Where are the electrons of Rb²⁵⁺?

Rb²⁵⁺ (magnesium-like rubidium) has 12 electrons and a fixed nucleus, with H = Σᵢ(−½∇ᵢ² − 37/rᵢ) + W (continuum, nonrelativistic, atomic units), where W sums 1/rᵢⱼ over 66 pairs. Let n count the electrons within R of the nucleus. Bound ⟨n⟩ in an exact ground state, of energy E, for R = 0.059, 0.17 and 0.44 bohr.

Bounds are rounded outwards (lower ones down, upper ones up). The gap and percentages come from the printed numbers.

The Hartree–Fock determinant [Ne] 3s² ¹S gives E ≤ −2520.6. So for any number t, a lower bound L on H + tn gives, in the ground state, t⟨n⟩ ≥ L − E ≥ L + 2520.6. Smearing the 12 electrons to Gaussians of width s lowers their repulsion, and their difference from a screening charge (charges q shaped like exp(−r²/a²)) has a positive Coulomb energy. Dropping that square gives Onsager's inequality W ≥ Σᵢu(rᵢ) − D, with u(r) = maxₛ[Σq erf(r/√(a² + s²))/r − 1/(√(2π)s)] and D = ΣΣqq′/√(π(a² + a′²)). That leaves independent electrons, whose lowest levels we add up. At t = 0, (q, a) = (1.4, 0.038), (3.3, 0.098), (4.9, 0.17), (2.4, 0.41) gives D ≤ 374.19 (the unrounded sum of self-energies near 20.6, 44.3, 56.3, 5.60 and cross terms near 49.6, 44.4, 9.21, 93.0, 21.2, 29.9). At a few radii, with one term for each Gaussian and the smeared electron's self-energy last, adding the terms as rounded:

r | best s | u(r) | screened charge 37 − ru
0.02 | 0.029 | 31 + 36 + 32 + 7 − 14 = 92 | 35.2
0.05 | 0.037 | 22.9 + 33.0 + 30.9 + 6.5 − 10.8 = 82.5 | 32.9
0.1 | 0.054 | 13.5 + 26.2 + 28.0 + 6.4 − 7.4 = 66.7 | 30.3
0.2 | 0.093 | 7.0 + 15.9 + 21.0 + 6.0 − 4.3 = 45.6 | 27.9
0.5 | 0.24 | 2.79 + 6.56 + 9.64 + 4.14 − 1.66 = 21.47 | 26.3
1 | 0.51 | 1.39 + 3.28 + 4.86 + 2.33 − 0.78 = 11.08 | 25.9

Lower bounds on the filled levels of −½∇² − 37/r + u are 1s² −599.11, 2s² −117.83, 2p⁶ −112.45, 3s² −45.95, so E ≥ −2200.48 − 374.19 ≥ −2574.7. That gap, 54.1 or 2.1% of the upper bound's size, gets divided by t, so t can't be small, while a large t distorts the atom.

The term tn is a barrier of radius R for t > 0, which bounds the count from below, and a well for t < 0, which bounds it from above. The screening is refitted each time. The table has the best t tried from a round series, and, if that gives information, a smaller and a larger one.

R | t | L | count
0.059 | 150 | −2285.0 | ≥ 1.5
0.059 | 300 | −2025.9 | ≥ 1.6
0.059 | 700 | −1561.4 | ≥ 1.3
0.059 | −100 | −2786.3 | ≤ 2.7
0.059 | −200 | −3015.7 | ≤ 2.5
0.059 | −500 | −3877.3 | ≤ 2.8
0.17 | 20 | −2436.7 | ≥ 4.1
0.17 | 50 | −2251.5 | ≥ 5.3
0.17 | 100 | −2009.6 | ≥ 5.1
0.17 | −50 | −2959.0 | ≤ 8.8
0.17 | −100 | −3381.6 | ≤ 8.7
0.17 | −200 | −4362.5 | ≤ 9.3
0.44 | 30 | −2254.3 | ≥ 8.8
0.44 | 70 | −1848.0 | ≥ 9.6
0.44 | 150 | −1417.2 | ≥ 7.3
0.44 | −700 | −10938.5 | ≤ 12.1 (no information)

For the barrier of height 50 and radius 0.17, (q, a) = (1.6, 0.042), (2.7, 0.11), (5.3, 0.21), (2.3, 0.43) gives D ≤ 317.37 and, per electron, the lower bounds 1s² −559.31, 2s² −100.13, 2p⁶ −88.45, 3s² −42.27, so H + tn ≥ −1934.12 − 317.37 ≥ −2251.5. Hence ⟨n⟩ ≥ (−2251.5 + 2520.6)/50 ≥ 5.3.

For the well of depth 100 and radius 0.17, (q, a) = (1.4, 0.037), (3, 0.093), (5.5, 0.13), (2, 0.26) gives D ≤ 466.07 and, per electron, the lower bounds 1s² −685.26, 2p⁶ −182.04, 2s² −174.16, 3d² −52.18, so H + tn ≥ −2915.44 − 466.07 ≥ −3381.6. Hence ⟨n⟩ ≤ (−3381.6 + 2520.6)/(−100) ≤ 8.7.

Taking the best rows, and that the count lies between 0 and 12:

R | subshells with ⟨r⟩ < R | determinant's count | certified count | enclosed charge 37 − ⟨n⟩
0.059 | 1s | 2.0 | 1.6 to 2.5 | 34.5 to 35.4
0.17 | 1s 2p | 7.0 | 5.3 to 8.7 | 28.3 to 31.7
0.44 | 1s 2s 2p 3s | 11.0 | 9.6 to 12.0 | 25.0 to 27.4

The intervals span 45%, 49% and 22% of the determinant's counts. On average at most 2.4 electrons lie beyond 0.44 bohr.